16 free fermions in an octomino

· · A · ·
· · B · ·
C D E F G
H · · · ·

A to H are unit squares. Spinless fermions fill the lowest 16 levels λₙ of the continuum −∇² in their union, which has hard walls. Bound each level and the total energy. Which level is sin πx sin πy?

Bounds are rounded outwards (lower ones down, upper ones up). Gaps and percentages come from the printed bounds.

With area 8, the Li–Yau bound on the sum is 2π×16²/8 ≥ 201.0. Cutting the region into rectangles, and freeing each side that isn't entirely wall, lowers every level. A rectangle's levels are π² times the sum of (half-waves/length)² along x and y:

piece | size | hard on | levels/π²
AB | 1×2 | left, right, top | 1 + (1/4)² = 17/16; 1 + (3/4)² = 25/16; 1 + (5/4)² = 41/16; too high: 1 + (7/4)² = 65/16
CH | 1×2 | left, bottom, top | (1/2)² + (1/2)² = 1/2; (1/2)² + 1 = 5/4; (1/2)² + (3/2)² = 5/2; (3/2)² + (1/2)² = 5/2; (3/2)² + 1 = 13/4; too high: (1/2)² + 2² = 17/4
D | 1×1 | bottom, top | 0 + 1 = 1; 1 + 1 = 2; too high: 0 + 2² = 4
E | 1×1 | bottom | 0 + (1/2)² = 1/4; 1 + (1/2)² = 5/4; 0 + (3/2)² = 9/4; 1 + (3/2)² = 13/4; too high: 2² + (1/2)² = 17/4
FG | 2×1 | right, bottom, top | (1/4)² + 1 = 17/16; (3/4)² + 1 = 25/16; (5/4)² + 1 = 41/16; too high: (1/4)² + 2² = 65/16

Hard partitions raise every level:

piece | size | levels/π²
AB, CH | 1×2 | 1 + (1/2)² = 5/4; 1 + 1 = 2; 1 + (3/2)² = 13/4; 2² + (1/2)² = 17/4; too high: 1 + 2² = 5
DEFG | 4×1 | (1/4)² + 1 = 17/16; (1/2)² + 1 = 5/4; (3/4)² + 1 = 25/16; 1 + 1 = 2; (5/4)² + 1 = 41/16; (3/2)² + 1 = 13/4; (1/4)² + 2² = 65/16; (7/4)² + 1 = 65/16; (1/2)² + 2² = 17/4; too high: (3/4)² + 2² = 73/16

Crouzeix–Raviart levels μₙ on triangles of diameter at most h give 1/λₙ ≤ 1/μₙ + (0.1893h)² (Liu). This proves λ₁₉ ≥ 42.9, which lets the Lehmann–Goerisch method turn 18 piecewise polynomial Ritz functions into lower bounds. Level by level, there are four lower bounds and two upper ones:

n | ≥ cut | ≥ enclosing 5×4 box | ≥ Liu | ≥ Lehmann | ≤ Ritz | ≤ partitioned
1 | 2.46 | 1.01 | 7.82 | 7.9212 | 7.9213 | 10.49
2 | 4.93 | 2.19 | 9.50 | 9.5910 | 9.5912 | 12.34
3 | 9.86 | 2.86 | 11.51 | 11.5812 | 11.5813 | 12.34
4 | 10.48 | 4.04 | 12.22 | 12.2887 | 12.2888 | 12.34
5 | 10.48 | 4.16 | 14.05 | 14.1480 | 14.1481 | 15.43
6 | 12.33 | 5.94 | 16.47 | 16.5884 | 16.5885 | 19.74
7 | 12.33 | 6.02 | 17.39 | 17.5094 | 17.5095 | 19.74
8 | 15.42 | 6.93 | 19.60 | 19.7392 | 19.7393 | 19.74
9 | 15.42 | 7.13 | 22.93 | 23.1643 | 23.1645 | 25.30
10 | 19.73 | 8.78 | 25.15 | 25.4098 | 25.4100 | 32.08
11 | 22.20 | 9.10 | 28.39 | 28.7140 | 28.7144 | 32.08
12 | 24.67 | 10.26 | 30.64 | 31.0827 | 31.0834 | 32.08
13 | 24.67 | 10.48 | 33.04 | 33.5845 | 33.5858 | 40.10
14 | 25.29 | 11.44 | 34.60 | 35.1485 | 35.1504 | 40.10
15 | 25.29 | 11.86 | 38.18 | 39.0170 | 39.0215 | 41.95
16 | 32.07 | 12.33 | 39.72 | 40.4538 | 40.4647 | 41.95

Below, bracketing sums the cut and partitioned columns, and the finer Liu row and the last row sum theirs. The other rows are separate runs. Rows with a polynomial degree use Lehmann–Goerisch and Ritz, on meshes that are plain or graded towards the re-entrant corners. Liu's totals are compared with the last upper bound.

method | size | total ≥ | total ≤ | gap/upper | time
bracketing | 5 and 3 pieces | 267 | 408 | 35% | –
Liu, h = 0.35 | 348 edges | 307.6 | – | 16% | 40 ms
Liu, h = 0.088 | 6000 edges | 361.2 | – | 1.3% | 0.6 s
degree 2 | 93 functions | no bound, as Ritz value 18 is 45.12 | 389.1 | – | 7 ms
degree 3 | 235 functions | 331 | 369 | 10% | 20 ms
degree 3, graded | 541 functions | 341 | 368 | 7.3% | 40 ms
degree 5, graded | 2451 functions | 365.941 | 365.963 | 0.0060% | 0.1 s

The function sin πx sin πy vanishes on every grid line, so 2π² = 19.739… is an exact level. Only the enclosure of λ₈ contains it, so it is that level, and simple. It has 8 nodal domains, which is all that Courant's theorem allows.